Bounds on the spread of a π₁ hole in 1,2,4,5-tetrazine

1,2,4,5-Tetrazine, C₂H₂N₄, is the planar ring N–N–CH–N–N–CH, numbered 1 to 6 in that order. The ring atoms lie on a circle in the yz plane, with z pointing from its centre to the middle of N1–N2 and numbers increasing from +z towards +y, and outside bonds are radial. Its bonds, and their symmetric copies, are N1–N2 = 1.31, N2–C3 = 1.33 and C–H = 1.09 Å. Ĥ is the Coulomb Hamiltonian of 6 π electrons (36 more are frozen) in 6 orbitals: π₁² π₂² π₃² of Hartree–Fock (RHF) in cc-pVDZ, and the 3 virtual π combinations closest to the STO-3G space. Its rounded integrals define a finite-basis problem, not the continuum one. Energies are in eV, with totals counted from E(RHF) = −294.611 Eh. The Fock levels are π₁ −17.55, π₂ −13.30, π₃ −11.85 (31% each on C3 and C6), π₄ 3.06, π₅ 4.47 (35% each on C3 and C6) and π₆ 10.15 (19% each on C3 and C6). Percentages are uncertified weights of orbitals on atoms and, below, of vectors in excitations i → a of the RHF determinant (only the largest are listed).

ψ is the lowest of 52 ¹Ag states (in D₂h). An electron is suddenly removed from π₁. Bound the probability F(t) that the ion is left less than t above ψ, from k Lanczos steps on the normalized hole state. Their diagonal and off-diagonal elements a_k and b_k are fixed by its first 2k energy moments (ψ comes from an untimed, verified diagonalization). Bounds are rounded outwards. Widths are taken from the printed bounds; other table entries, intermediate steps and diagnostics use unrounded values.

The π₁ spin orbital has occupation 0.9774, and its hole spreads over 54 ²B₃u states with mean a₁ = 18.046, against Koopmans' 17.55. The variance, b₁² = 3.238², is 60% π₂ π₃ → π₄, 21% π₂² → π₅ and 11% π₃² → π₅. By Cantelli, F(14) ≤ 3.238²/(3.238² + 4.046²) ≈ 0.391 and F(26) ≥ 7.954²/(3.238² + 7.954²) ≈ 0.857.

With a₂ = 23.368 and b₂ = 6.420, the orthonormal polynomials at t = 20 are p₁ = 1.954/3.238 = 0.6035 and p₂ = (−3.368×0.6035 − 3.238)/6.420 = −0.8210. So a line at 20 can hold at most 1/(1 + 0.6035² + 0.8210²) ≈ 0.491. It does so when the Lanczos matrix is extended to 3×3 with the diagonal element 20 − 6.420×0.6035/(−0.8210) ≈ 24.7, which gives the rounded weights 0.4797 at 15.3, 0.4907 at 20 and 0.0296 at 30.9. By the Chebyshev–Markov–Stieltjes inequalities, its weight below t, without and with that line, encloses the true one: F(20) is in [0.479, 0.971]. No gap is needed.

The chain goes on with (a, b) = (36.4, 6.0), (43.8, 11.5), …, and 27 steps take 3 ms. The table bounds F(t), and its last row the most that any cell of a fine partition of the energy axis can hold:
t | k = 1 | k = 2 | k = 4 | k = 8 | k = 16 | k = 27
14 | [0, 0.391] | [0, 0.233] | [0, 0.011] | [0, 0.001] | [0, 0.001] | [0, 0.001]
16 | [0, 0.715] | [0, 0.691] | [0, 0.686] | [0, 0.663] | [0, 0.006] | [0, 0.001]
17 | [0, 0.906] | [0.005, 0.884] | [0.557, 0.715] | [0.685, 0.694] | [0.690, 0.691] | [0.690, 0.691]
18 | [0, 1] | [0.127, 0.933] | [0.647, 0.722] | [0.688, 0.695] | [0.690, 0.691] | [0.690, 0.691]
19 | [0.079, 1] | [0.322, 0.955] | [0.669, 0.733] | [0.689, 0.699] | [0.692, 0.695] | [0.694, 0.695]
20 | [0.266, 1] | [0.479, 0.971] | [0.678, 0.757] | [0.690, 0.710] | [0.694, 0.696] | [0.694, 0.695]
22 | [0.598, 1] | [0.667, 0.993] | [0.689, 0.958] | [0.692, 0.914] | [0.727, 0.747] | [0.732, 0.733]
26 | [0.857, 1] | [0.862, 1] | [0.974, 0.997] | [0.987, 0.995] | [0.992, 0.993] | [0.992, 0.993]
any one line | ≤ 1 | ≤ 0.89 | ≤ 0.71 | ≤ 0.70 | ≤ 0.70 | ≤ 0.70

Diagonalization (uncertified) finds the main lines 0.69 at 16.01 (66% π₁ hole), 0.0041 at 18.77 (61% π₃² → π₅), 0.038 at 21.05 (40% π₂ π₃ → π₄) and 0.26 at 22.53 (38% π₂ π₃ → π₄). By k = 27, at least 30% of the π₁ hole is provably outside its strongest line.

For each hole, the same bounds on F at a window's two ends bound the weight in it:
hole | occupation | a₁ | b₁ | k | heaviest Ritz line | window | weight in it
π₁ | 0.977 | 18.05 | 3.24 | 27 | 0.690 at 16.01 | 14 to 18 | [0.690, 0.691]
π₂ | 0.945 | 14.38 | 3.60 | 25 | 0.912 at 13.31 | 11 to 15 | [0.911, 0.912]
π₃ | 0.954 | 12.77 | 3.01 | 27 | 0.956 at 12.15 | 10 to 14 | [0.955, 0.956]